A one-dimensional cluster A₄B with contact forces

The real line holds four bosons A of mass 2 and one particle B of mass 3. H = Σpᵢ²/2mᵢ + Σgᵢⱼδ(xᵢ − xⱼ) over ten pairs (ħ = 1), where g(AA) = −1 and g(AB) = −2. Is A₄B stable, and where is the bottom E of its spectrum?

Decimal bounds, including those on the margin of stability, are rounded outwards (lower ones down, upper ones up). Percentages come from the printed bounds.

A pair of reduced mass μ has the cusp exp(−κ|x|), with κ = −μg: κ(AA) = 1 × 1 = 1 and κ(AB) = 2 × 6/5 = 12/5. So A₂ is bound at −½ × 1 × 1 = −1/2 and AB is bound at −½ × 12/5 × 2 = −12/5.

Hall–Post: the internal kinetic energy is the sum of the pairs' relative ones with weights (mᵢ + mⱼ)/11, and each weight divides that pair's energy. That gives E ≥ −6 × (1/2)/(4/11) − 4 × (12/5)/(5/11) = −2937/100 = −29.3700.

Barta: E is at least the least Hψ/ψ of any positive ψ. The product ψ of the ten cusps cancels every δ, and decays in each gap at the rate a = Σκ of the pairs spanning it. With vᵢ = −∂ᵢ ln ψ/mᵢ, the three orderings up to reflection have
ordering | a | v | Hψ/ψ = −Σ½mv² | probability
AAAAB | 27/5, 44/5, 51/5, 48/5 | −27/10, −17/10, −7/10, 3/10, 16/5 | −729/100 − 289/100 − 49/100 − 9/100 − 384/25 = −653/25 | 99/377
AAABA | 27/5, 44/5, 51/5, 27/5 | −27/10, −17/10, −7/10, 8/5, 27/10 | −729/100 − 289/100 − 49/100 − 96/25 − 729/100 = −109/5 | 176/377
AABAA | 27/5, 44/5, 44/5, 27/5 | −27/10, −17/10, 0, 17/10, 27/10 | −729/100 − 289/100 − 289/100 − 729/100 = −509/25 | 102/377
The least value, in AAAAB, proves E ≥ −653/25 = −26.1200. The probabilities go as 1/Πa, halved for AABAA with no separate mirror image, and averaging gives E ≤ −3269/145 ≤ −22.5448.

The v need not be a gradient. Squaring ∂ᵢ + mᵢvᵢ proves E ≥ −max Σ½mv² whenever the separation speeds of two neighbours, before and after their exchange, add up to at least −2g: 2 for AA and 4 for AB. The optimum rounds to this, with v reversed and negated in mirror images.
ordering | v | Σ½mv²
AAAAB | −2.6, −1.6, −0.6, 0.4, 2.92 | 22.6296
AAABA | −2.71, −1.71, −0.71, 1.46, 2.94 | 22.6133
AABAA | −2.83, −1.83, 0, 1.83, 2.83 | 22.7156
In AAABA, for instance, AA has 2 × 1 = 2, AB has 2.17 + 1.83 = 4 with AABAA and BA has 1.48 + 2.52 = 4 with AAAAB. Hence E ≥ −22.7156.

For an upper bound, let the rate in a gap depend freely on the two groups that it separates: a = 5.5 for A–A₃B, 9.1 for B–A₄, 8.9 for A₂–A₂B and 10.1 for AB–A₃.
ordering | probability | v | Σ½mv² | contacts Σga
AAAAB | 0.2783 | −2.75, −1.7, −0.6, 0.5, 91/30 | 24.86 | −5.5 − 8.9 − 10.1 − 18.2 = −42.7
AAABA | 0.4604 | −2.75, −1.7, −0.6, 23/15, 2.75 | 21.90 | −5.5 − 8.9 − 20.2 − 11 = −45.6
AABAA | 0.2613 | −2.75, −1.7, 0, 1.7, 2.75 | 20.91 | −5.5 − 17.8 − 17.8 − 5.5 = −46.6
The unrounded entries give E ≤ −22.5885, and sums of 3, 8 and 24 such functions, with identical particles told apart and then symmetrized, give −22.6051, −22.6089 and −22.6106 (7.3 s).

Against E ≤ −22.6106, relative gaps are 30% for Hall–Post, 16% for Barta and 0.15% for the unrounded v, whose bound is −22.6436 (10 ms). Uncertified, the optimum's multipliers (and the trial state) give probability 0.450 (0.456) to AAABA, 0.302 (0.289) to AAAAB and 0.248 (0.255) to AABAA, while ⟨δ⟩ is 2.70 (2.72) for AA and 3.63 (3.61) for AB.

The same bound on the fragments gives thresholds of at least −13.2261 for A + A₃B, at least −7.1442 for A₂ + A₂B, −5 for B + A₄ and −22/5 for AB + A₃. So A₄B is stable, by at least 9.3845, or about 42% of |E|.